Ground-state bootstrap of two coupled Kerr oscillators with one-photon driving

Bosonic modes a and b have, with no cut-off on the number of quanta,
  H = a†²a² + b†²b² − b†b + 0.25(b† + b) − 2(a†b + b†a).
Bound its lowest eigenvalue E₀ on both sides.

Bounds, including derived ones, are rounded outwards (lower ones down, upper ones up). Widths and growth factors come from the printed numbers.

Means are taken in a ground state, averaged over complex conjugation, so they are real. The equations of motion are
  [a, H] = 2a†a² − 2b
  [b, H] = 2b†b² − 2a − b + 0.25
Stationarity, ⟨[O, H]⟩ = 0, gives
  O = a: 2⟨a†a²⟩ − 2⟨b⟩ = 0
  O = b: 2⟨b†b²⟩ − 2⟨a⟩ − ⟨b⟩ + 0.25 = 0
  O = a²: 4⟨a†a³⟩ + 2⟨a²⟩ − 4⟨ab⟩ = 0
  O = a†b: −2⟨a†b†a²⟩ + 2⟨b†²ab⟩ − 2⟨a†a⟩ − ⟨b†a⟩ + 2⟨b†b⟩ + 0.25⟨a⟩ = 0
  O = ab: 2⟨a†a²b⟩ + 2⟨b†ab²⟩ − 2⟨a²⟩ − ⟨ab⟩ − 2⟨b²⟩ + 0.25⟨a⟩ = 0
No operator lowers the ground energy, so ⟨O†[H, O]⟩ ≥ 0:
  O = a: −2⟨a†²a²⟩ + 2⟨b†a⟩ ≥ 0
  O = a†: 2⟨a†²a²⟩ + 4⟨a†a⟩ − 2⟨b†a⟩ ≥ 0
  O = b: −2⟨b†²b²⟩ + 2⟨b†a⟩ + ⟨b†b⟩ − 0.25⟨b⟩ ≥ 0
  O = b†: 2⟨b†²b²⟩ − 2⟨b†a⟩ + 3⟨b†b⟩ + 0.25⟨b⟩ − 1 ≥ 0
  O = a†a: 2⟨b†a⟩ ≥ 0
  O = a†b: 2⟨a†²b†a²b⟩ − 2⟨a†b†²ab²⟩ + 2⟨a†b†a²⟩ + 5⟨a†b†ab⟩ − 2⟨b†²ab⟩ − 2⟨b†²b²⟩ − 0.25⟨a†ab⟩ + 2⟨b†a⟩ + ⟨b†b⟩ − 0.25⟨b⟩ ≥ 0

By themselves, squares O†O with O above degree 2 add nothing, since their leading terms can't cancel. They count in the rows that impose both ⟨O†O⟩ ≥ 0 and ⟨O†[H, O]⟩ ≥ 0. The table has the least and greatest ⟨H⟩ that the constraints allow, for all O up to a degree, from exactly checked semidefinite duals. The width between them is relative to 1.43, the best upper bound's gain over the best coherent state, whose energy is about −3.794.

constraints | free moments | lower | upper | width | seconds
squares only | 37 | −5.284 | none | — | 0.05
both, degree 2 | 51 | −5.273 | −2.57 | 1.9 | 0.1
both, degree 3 | 120 | −5.2283 | −5.12 | 0.076 | 2
both, degree 4 | 228 | −5.22554440 | −5.22554439 | 7.0×10⁻⁹ | 38

A trial state with 30 oscillator states a mode gives E₀ ≤ −5.22554439. With constraints left out at degree 3, each bound's distance from the opposite end of the best interval, [−5.22554440, −5.22554439], grows by the factor in brackets:

restriction | lower | upper
O above degree 2 only annihilates | −5.271 (×16) | −2.95 (×22)
O above degree 2 has at most one creation operator | −5.2349 (×3.4) | −3.24 (×19)
no O above degree 2 mixes modes | −5.242 (×6.0) | −3.76 (×14)
⟨O†[H, O]⟩ ≥ 0 only to degree 2, stationarity kept | −5.2317 (×2.2) | −3.24 (×19)
⟨O†O⟩ only to degree 2 | −5.256 (×11) | −4.94 (×2.7)

With ⟨H⟩ at most the trial state's energy, the constraints bound other means, beside uncertified values.

mean of | certified at degree 3 | an optimum with squares only
a†a | [1.428, 1.452] | 1.44
b†b | [1.811, 1.837] | 1.82
a†²a² | [1.189, 1.238] | 1.19
a† + a | [−1.791, −1.712] | −1.64
a†² + a² | [0.722, 0.746] | 0.60
a†b + b†a | [3.099, 3.145] | 3.13
a†b† + ab | [0.998, 1.029] | 0.83
a†b†ab | [2.155, 2.229] | 2.24

The best coherent state, rounded to a = −1.1 and b = −1.2, gives E₀ ≤ −3.782. On the Fock states |0, 3⟩, |1, 2⟩, |1, 3⟩, |2, 1⟩, |2, 2⟩,
  H = [3, −2√3, 0, 0, 0; −2√3, 0, 0.25√3, −4, 0; 0, 0.25√3, 3, 0, −2√6; 0, −4, 0, 1, 0.25√2; 0, 0, −2√6, 0.25√2, 2],
and the vector (0.46, 1, −0.16, 0.73, −0.16) gives E₀ ≤ −4.56. The ratio ⟨a†²a²⟩/⟨a†a⟩² is in [0.563, 0.608], so the number distribution is narrower than Poisson's. The covariance of a†a and b†b is negative, in [−0.52, −0.35].